The best shape of cluster for the Falicov–Kimball model on the fluorite net at n = 7/9

Spin-½ electrons move on an infinite three-dimensional lattice with sites A, B and C in each cell. Each cell's bonds, with the far end's cell offset in brackets, are A–B, A–C, A–C(1,0,0), B–A(1,0,0), A–C(0,1,0), B–A(0,1,0), A–C(0,0,1), B–A(0,0,1). Coordination numbers are 8 for A, and 4 for B and C.

  H = −Σ_bonds t↑ T↑_ij + Σ_sites U d_i,

with T↑_ij = c†_i↑ c_j↑ + h.c., n_i = n_i↑ + n_i↓ and d_i = n_i↑ n_i↓. Here t↑ = 1 and U = 2. There are n = 7/9 electrons per site, or 7/3 per cell, with any magnetization, and e is the ground-state energy per site.

Which of these clusters of six sites gives the highest lower bound on e? Sites are named by position, so B100 is site B of cell (1,0,0).
  (a) A010 B010 A011 A100 B100 A110
  (b) A000 B000 A001 B001 A010 A100
  (c) A011 B011 C011 A101 A110 C111
  (d) A000 B000 A001 A010 C100 C101
  (e) A000 B000 C000 C001 C010 C100
  (f) A000 B000 A001 C001 A010 C100
  (g) A000 B000 A001 C001 C010 C011
  (h) A001 B001 B010 A011 C011 C111
  (i) A000 B000 A001 C001 A010 C010

Bounds are rounded outwards (lower ones down, upper ones up). Gaps come from the printed numbers.

Averaging a ground state over the lattice's symmetries keeps its energy and gives equivalent terms equal means. The equivalent sites are B ~ C. So if a cluster operator h has the same total coefficient, for each type of term, as one cell of H − μ Σ n_i, then 3e − (7/3)μ = ⟨h⟩, which is at least the lowest level λ of h over all sectors of particle number and Sᶻ. Each bound has its own best μ, and a cluster's means refer to a mixture of the lowest states of h with the right density. A cell has eight bonds, so with the sites numbered as listed, equal weights are:
cluster | bonds | shape | weight of a bond | of a site (A, B)
(a) | 12 23 26 45 56 | tree | 8/5 | 1/4, 1
(b) | 12 23 25 26 34 | tree | 8/5 | 1/4, 1
(c) | 12 13 16 46 56 | tree | 8/5 | 1/3, 2/3
(d) | 12 15 23 24 36 | tree | 8/5 | 1/3, 2/3
(e) | 12 13 14 15 16 | star | 8/5 | 1, 2/5
(f) | 12 14 16 23 25 34 | 4-ring, two dangling sites | 4/3 | 1/3, 2/3
(g) | 12 14 15 23 34 36 | 4-ring, two dangling sites | 4/3 | 1/2, 1/2
(h) | 12 15 24 34 45 46 | 4-ring, two dangling sites | 4/3 | 1/2, 1/2
(i) | 12 14 16 23 25 34 56 | two 4-rings | 8/7 | 1/3, 2/3

Upper bounds come from trial states. Uncorrelated sites, filled at random so as to minimize just the on-site terms, have energy 0. A Hartree–Fock state in a doubled cell (local spins up to 0.40, a net spin of 0.28 per site, densities that differ by up to 0.50 on equivalent sites) gives e ≤ −0.7532. Separate rods holding 2/3 of the bonds, in matrix-product states of bond dimension 50, give e ≤ −0.6070. Large domains of trial states with densities 2/3 and 1 give e ≤ −0.7620. A gap is the distance from a lower bound to −0.7620, relative to the energy 0.7620 gained over the uncorrelated sites.

Each bound is at its best μ. N lists the particle numbers in one optimal mixture, with uncertified probabilities.
cluster | equal weights | optimized weights | gap | N | seconds
(a) | −1.4958 | −1.3809 | 81% | 4 (0.059), 5 (0.237), 6 (0.691), 7 (0.008), others (0.005) | 1
(b) | −1.4144 | −1.2057 | 58% | 3 (0.009), 4 (0.203), 5 (0.129), 6 (0.640), 7 (0.015), others (0.004) | 0.9
(c) | −1.5091 | −1.3325 | 75% | 3 (0.165), 4 (0.087), 5 (0.241), 6 (0.506), others (0.001) | 0.8
(d) | −1.6286 | −1.3815 | 81% | 3 (0.292), 4 (0.025), 6 (0.673), 8 (0.010) | 0.8
(e) | −1.1861 | −1.1861 | 56% | 5 (0.97), 6 (0.03) | 0.4
(f) | −1.4026 | −1.2396 | 63% | 3 (0.025), 4 (0.565), 6 (0.410) | 1
(g) | −1.3419 | −1.2600 | 65% | 4 (0.54), 5 (0.25), 6 (0.21) | 0.5
(h) | −1.3123 | −1.2421 | 63% | 4 (0.62), 5 (0.09), 6 (0.29) | 0.5
(i) | −1.2669 | −1.2071 | 58% | 3 (0.113), 4 (0.363), 6 (0.524) | 0.7

Cluster (e) is best either way. More bonds do not settle it: (i) has 7, against 5 in (e). Reweighting helps (d) most, by 0.2471.

The weights of (d), at μ = 0.94, round to
  h = −5.22(T↑_12 + T↑_23)/2 − 0.42(T↑_15 + T↑_36)/2 − 2.36 T↑_24 + 1.72(d_1 + d_3)/2 + 0.28 d_4 + 4.07 d_2 − 0.07(d_5 + d_6)/2 − 0.8(n_1 + n_3)/2 − 0.14 n_4 − 1.94 n_2 + 0.06(n_5 + n_6)/2.
With 0, 1, 2, … electrons the lowest levels are about 0.00, −5.59, −6.08, −6.338, −6.337, −6.316, −6.337, −6.337, −6.338, −6.18, −5.90, −5.36, 0.36. The proved minimum gives e ≥ [−6.3385 + 0.94 × 7/3]/3 ≥ −1.3818. A separate certificate, not shown, has less rounded coefficients, and its own minimum over all particle numbers gives −1.3815.

The weights of (b), at μ = 0.95, round to
  h = −5.45(T↑_12 + T↑_25 + T↑_26)/3 − 2.27 T↑_23 − 0.28 T↑_34 + 2 d_3 + 4.05 d_2 − 0.05 d_4 − 0.95 n_3 − 1.95 n_2 + 0.05 n_4.
The levels are about 0.00, −5.12, −5.835, −5.836, −5.836, −5.836, −5.836, −5.836, −5.836, −5.829, −5.72, −4.93, 0.30. The proved minimum gives e ≥ [−5.8361 + 0.95 × 7/3]/3 ≥ −1.2065. A separate certificate with less rounded coefficients gives −1.2057.

For (e) the weights, at μ = 0.87, round to
  h = −8(T↑_12 + T↑_13 + T↑_14 + T↑_15 + T↑_16)/5 + 2 d_1 + 4(d_2 + d_3 + d_4 + d_5 + d_6)/5 − 0.87 n_1 − 1.74(n_2 + n_3 + n_4 + n_5 + n_6)/5.
The levels are about 0.00, −4.20, −4.54, −4.89, −5.24, −5.588, −5.587, −5.41, −4.96, −4.51, −4.06, −3.60, 0.78. The proved minimum gives e ≥ [−5.5883 + 0.87 × 7/3]/3 = −1.1861.

The gap 0.4241 of (e) splits among the terms of H by the difference of their uncertified means:
term | coefficient per site | mean in the bound | in the best trial state | part of the gap
T↑_ij | −8/3 | 0.4459 | 0.3096 | 0.3635
d_i on A | 2/3 | 0.0000 | 0.0952 | 0.0635
d_i on B and C | 4/3 | 0.0022 | 0.0000 | −0.0029

Two shapes can share H, each adding its own λ. Pairing (e) with (b) gives −1.0853, with (i) −1.1274, with (f) −1.1348, with (c) −1.1413, with (a) −1.1413, with (d) −1.1413, with (h) −1.1618 and with (g) −1.1647.

Result: −1.0853 ≤ e ≤ −0.7620, a gap of 42%. The lower bound comes from pairing (e) with (b), by a separate certificate that is not shown. The best single-domain mean-field energy found, −0.7532, is too high by 0.0088 to 0.3321.

With U tripled, the optimized bounds become (a) −1.2358, (b) −1.1083, (c) −1.1880, (d) −1.2339, (e) −1.1852, (f) −1.1240, (g) −1.1811, (h) −1.1450 and (i) −1.0801, so now (i) is best.